The critical coupling of a confined well on the half-line

A particle on the half-line is kept in 0 < x < 1, with ψ(0) = 0 and ∂ψ/∂n = −2ψ at x = 1. It has H = p² − λv, with ħ = 1 and v = x(1 − x). Enclose the coupling λ₁ above which it has a negative level.

Bounds are rounded outwards (lower ones down, upper ones up), and β is rounded up. Gaps and percentages come from the rounded numbers as printed.

Writing ψ = xf(x) makes f a radial function in 3 dimensions, with ∇²f = f″ + 2f′/x and weight x². The wall sets f′(1) = −3f(1). Let G invert f ↦ −∇²f; here Gxⁿ = ((n + 5)/3 − xⁿ⁺²)/((n + 2)(n + 3)). Then 1/λ₁ is the top eigenvalue of the positive Birman–Schwinger operator K = Gv. The trace of K is (Gv)(0) = 1/6 − 7/60 = 1/20, so λ₁ ≥ 20.

For f > 0 and g = Kf, −∇²g = vf, so Barta's inequality and the Rayleigh quotient of g give inf f/g ≤ λ₁ ≤ ∫vfg/∫vg². Integrals use ∫xⁿ = 1/(n + 3) with the weight.

With f = 1, vf = x − x² and g = (1/60)h, where h = 3 − 5x³ + 3x⁴.
  (3 − 5x³ + 3x⁴)(f/g − 20) = 100x³ − 60x⁴ = x³(100 − 60x) ≥ 0
  ∫vfh = 3/4 − 3/5 − 5/7 + 1 − 1/3 = 43/420
  ∫vh² = 9/4 − 9/5 − 30/7 + 6 − 2 + 5/2 − 5 + 13/4 − 9/13 = 101/455
So λ₁ ≥ 20 and λ₁ ≤ 60·(43/420)/(101/455) = 2795/101 < 27.68.

By the trace, K's other eigenvalues are at most 1/20 − 101/2795 ≤ 0.014 = β. This f has ∫vf² = 1/4 − 1/5 = 1/20, and Temple's inequality for K gives λ₁ ≥ (∫vfg − β∫vf²)/(∫vg² − β∫vfg) = (43/25200 − 0.014·(1/20))/(101/1638000 − 0.014·(43/25200)) = 164840/6187 > 26.64.

So 26.64 ≤ λ₁ ≤ 27.68, a gap of 3.8% of λ₁ itself. Numerically (uncertified) λ₁ ≈ 27.419. On the same scale the lower bounds 20.00, 20.00 and 26.64 miss it by 27%, 27% and 2.8%, and the upper by 0.95%.